Sturmian bounds for BeH₂⁵⁺ as an evenly spaced chain

Nuclei 1–3, of charges 1, 4, 1, are fixed on the z axis at 0, 3 and 6. An electron in ℝ³, at distances r₁, r₂, r₃ from them, has H = −½Δ − 1/r₁ − 4/r₂ − 1/r₃ in atomic units. We enclose its ground energy E.

Bounds are rounded outwards (lower ones down, upper ones up), and the ratios Mv/v up for E's lower bound and down for its upper one. Gaps and percentages of −E come from the printed bounds.

The point group D∞h makes the sites within {1,3} equivalent. The table gives the distances Rᵢⱼ, the potential of the other charges Zⱼ, and ⟨H⟩ (rounded up) in each nucleus's own 1s orbital. Distances, overlaps and matrices are shown rounded, but used unrounded.
site | to 1 | to 2 | to 3 | Σ Zⱼ/Rᵢⱼ | 1s energy
1 | 0 | 3 | 6 | 1.50 | −1.98
2 | 3 | 0 | 3 | 0.667 | −8.66
Site 2 gives E ≤ −8.66, and merging all 6 units of charge gives E ≥ −18.

In the inner product of −½Δ + k²/2, k/rᵢ = Σₙ Pᵢₙ/n, where Pᵢₙ projects on the n² Sturmians of shell n about site i (hydrogen orbitals, all with exponent k). So H ≥ −k²/2 exactly when K = Σ ZᵢPᵢₙ/n is at most k (Birman–Schwinger). Past shell N, replacing 1/n by 1/(N+1) raises K and gives a lower bound on E, while replacing it by 0 gives an upper bound. As Σₙ Pᵢₙ = 1, either leaves a finite matrix.

For N = 1, K ≤ 3 + ½Σ ZᵢPᵢ₁, and that sum's nonzero eigenvalues are those of Mᵢⱼ = S(Rᵢⱼ)Zⱼ, with the overlap S(R) = (1+kR)e^(−kR). For a positive v, the top one lies between the least and greatest (Mv)ᵢ/vᵢ (Collatz–Wielandt). At k = 5.1, S(3) = 3.7×10⁻⁶ and the rest are under 0.0005. With v = 1 the greatest ratio is 4.001. So K ≤ 3 + 4.001/2 ≤ 5.1, and E ≥ −13.005.
For the upper bound, K ≥ Σ ZᵢPᵢ₁. At k = 3.9, S(3) = 0.00011 and the rest are under 0.0005. With v = 1 on {2} alone the least ratio is 4.000. So K reaches 4.000 ≥ 3.9, and E ≤ −7.605.

For N = 2, K ≤ 2 + Σ Zᵢ(2Pᵢ₁/3 + Pᵢ₂/6). The ground state is positive, hence symmetric, which leaves 5 functions: the 1s, the 2s and the 2p that points away from the centroid, each summed over equivalent sites and divided by the root of their number. With w = kR, overlaps along a bond are e^(−w) times −2w²/3 (1s, 2s), 1+w−2w²/3+w³/3 (2s, 2s), 2w(1+w)/3 (1s, facing 2p), w(1+w−w²)/3 (2s, facing 2p), 1+w−w³/3 (parallel 2pσ) and 1+w+w²/3 (2pπ). At k = 4.7, let G be the Gram matrix, and d be 4.7 − 2 divided by 2Zᵢ/3 or Zᵢ/6. Then G ≤ diag(d) proves K ≤ k.
G | 1s on 1,3 | 2s on 1,3 | 2p on 1,3 | 1s on 2 | 2s on 2 | d
1s on 1,3 | 1.000 | 0.000 | 0.000 | 2×10⁻⁵ | −0.0001 | 4.05
2s on 1,3 | 0.000 | 1.000 | 0.000 | −0.0001 | 0.001 | 16.2
2p on 1,3 | 0.000 | 0.000 | 1.000 | −0.0002 | 0.001 | 16.2
1s on 2 | 2×10⁻⁵ | −0.0001 | −0.0002 | 1.000 | 0.000 | 1.0125
2s on 2 | −0.0001 | 0.001 | 0.001 | 0.000 | 1.000 | 4.05
diag(d) − G has the positive pivots 3.05, 15.2, 15.2, 0.0125 and 3.05, so E ≥ −11.045.

More shells, with k tuned, give these bounds in interval arithmetic. Only functions invariant under D∞h are needed, as the ground state is positive.
N | functions | tail 6/(N+1) | lower | upper | gap/(−E) | time
1 | 2 | 3 | −12.6 | −7.9 | 55% | 20 ms
2 | 5 | 2 | −10.9 | −8.0 | 34% | 10 ms
3 | 10 | 3/2 | −10.2 | −8.0 | 26% | 10 ms
4 | 16 | 6/5 | −9.69 | −8.00 | 20% | 10 ms
6 | 33 | 6/7 | −9.19 | −8.05 | 13% | 20 ms
8 | 56 | 2/3 | −8.96 | −8.27 | 8.0% | 20 ms
12 | 120 | 6/13 | −8.79 | −8.49 | 3.5% | 50 ms
16 | 208 | 6/17 | −8.73 | −8.57 | 1.9% | 90 ms
20 | 320 | 2/7 | −8.703 | −8.614 | 1.0% | 0.1 s
From N = 12 to 20 the gap falls like N^−2.4. At N = 20 the printed upper bound still doesn't beat site 2's single orbital, −8.66. An uncertified Ritz calculation in 147 Gaussians gives −8.667.

A cut only misprices the weight beyond it. Here, uncertified, are the N = 20 trial state's weights ⟨Pᵢₙ⟩ in percent, the Gaussians' ⟨1/rᵢ⟩ = −∂E/∂Zᵢ, and the same derivative of the N = 2 lower bound.
site | n=1 | 2 | 3 | 4 | 5 | 6 | 7 | 8 | 9 | 10 | n>10 | ⟨1/rᵢ⟩ | at N=2
1 | <0.1 | <0.1 | <0.1 | <0.1 | 0.5 | 2.6 | 7.9 | 12.5 | 10.4 | 7.7 | 58.4 | 0.333 | 1.56
2 | 99.8 | 0.2 | <0.1 | <0.1 | <0.1 | <0.1 | <0.1 | <0.1 | <0.1 | <0.1 | <0.1 | 4.00 | 4.67
So ⟨−½Δ⟩ ≈ −8.667 + 2×0.333 + 4×4.00 ≈ 8.0. Cutting only some sites from 20 shells to 2 drops the lower bound from −8.703 to −10.89 for {1,3} (25% of −E) and −8.703 for {2} (the same to these digits).